The transverse-field Ising model on a singly bridged pair of triangles, at Γ = 0.5

With Pauli matrices on 6 sites, H = C − Γ Σ Xᵢ and C = Σ J ZᵢZⱼ over 7 bonds:
J = 2 on 1–3, 2–3
J = 1 on 1–2, 4–5, 4–6, 5–6
J = −1 on 3–4
Bound the lowest energy E₀.

Bounds are rounded outwards (lower ones down, upper ones up), and the values g(b) are rounded down before they are summed. Errors come from the printed bounds.

C is least, −5, in 6 configurations, such as {3,4} down, which frustrates 1–2, 5–6. So −5 − 6×0.5 = −8 ≤ E₀ ≤ −5. Give each site half of its bonds' energy, of size at most ½Σ|J|. Xᵢ anticommutes with that, so E₀ ≥ −2×√(0.5² + 1²) − 3×√(0.5² + 1.5²) − √(0.5² + 2.5²) ≥ −9.529. That ignores frustration. Sharing out only 0.2C, and bounding the rest by C's minimum, E₀ ≥ −0.8×5 − 2×√(0.5² + 0.2²) − 3×√(0.5² + 0.3²) − √(0.5² + 0.5²) ≥ −7.534.

No off-diagonal element is positive, so E₀ ≥ min Hψ/ψ over configurations, for any ψ > 0 (Barta). Take ψ = r^(C/2) with r = 0.62. If flipping site i raises C by 2bᵢ, then Hψ/ψ = Σ g(bᵢ) with g(b) = −b/2 − 0.5×0.62ᵇ, which is at least −2.546 at b = 5, −1.62 at 3, −1.193 at 2, −0.81 at 1, −0.5 at 0, −0.307 at −1, −0.301 at −2, −0.598 at −3, −2.958 at −5. The worst configuration at each value of C:
C | configurations | down spins of the worst | Hψ/ψ
−5 | 6 | {3,4} | g(5) + g(3) + 2g(1) + 2g(0) ≥ −6.786
−3 | 18 | {1,3,4} | 2g(3) + g(1) + 2g(0) + g(−1) ≥ −5.357
−1 | 14 | {1,2} | g(5) + 2g(1) + g(−1) + 2g(−2) ≥ −5.075
1 | 6 | {3} | g(3) + 2g(1) + 2g(−2) + g(−3) ≥ −4.44
3 | 10 | {1,2,3,4} | g(3) + 2g(0) + 3g(−3) ≥ −4.414
5 | 6 | {1,2,3,5} | g(2) + g(0) + g(−1) + 2g(−3) + g(−5) ≥ −6.154
7 | 2 | {} | g(−1) + 2g(−2) + 3g(−3) ≥ −2.703
9 | 2 | {1,2,3} | 2g(−2) + 3g(−3) + g(−5) ≥ −5.354
So Barta's bound is E₀ ≥ −6.786.

The eigenvector certifies −6.13222 ≤ E₀ ≤ −6.13221. It has mean X ≈ 0.52, and weight ≈ 0.83 on the 6 minima of C. Optimized Barta and Rayleigh bounds, with sizes counted after symmetry, and errors from that upper end relative to the 1.13221 that it gains below −5:
  log ψ ∝ C (1 parameter): −6.768 (56%) and −6.004 (11%)
  a weight per bond (5 parameters): −6.274 (13%) and −6.089 (3.8%)
  + ZᵢZⱼ at distance 2 (7 parameters): −6.206 (6.5%) and −6.1225 (0.86%)
  + all ZᵢZⱼ (8 parameters): −6.193 (5.4%) and −6.1240 (0.73%)
  + any function of each bᵢ (10 parameters): −6.155 (2.0%) and −6.1301 (0.19%)
Minimizing ⟨H⟩ subject only to ⟨O†O⟩ ≥ 0 needs no enumeration. It gives −6.403 (24%; 28 moments) with O spanned by 1 and single Paulis, −6.320 (17%; 48 moments) with bond ZZ too and −6.1342 (0.18%; 179 moments) with all bond strings.

The two simple lower bounds at other fields, each retuned, with wC shared out among the sites and the rest bounded by C's minimum:
Γ | w | anticommutation ≥ | r | Barta ≥ | E₀ ≤
0.25 | 0.1 | −6.27 | 0.53 | −5.82 | −5.45
1 | 0.4 | −10.07 | 0.712 | −8.97 | −8.09
3 | 1 | −20.30 | 0.8613 | −19.51 | −18.90
10 | 1 | −60.75 | 0.9525 | −60.54 | −60.30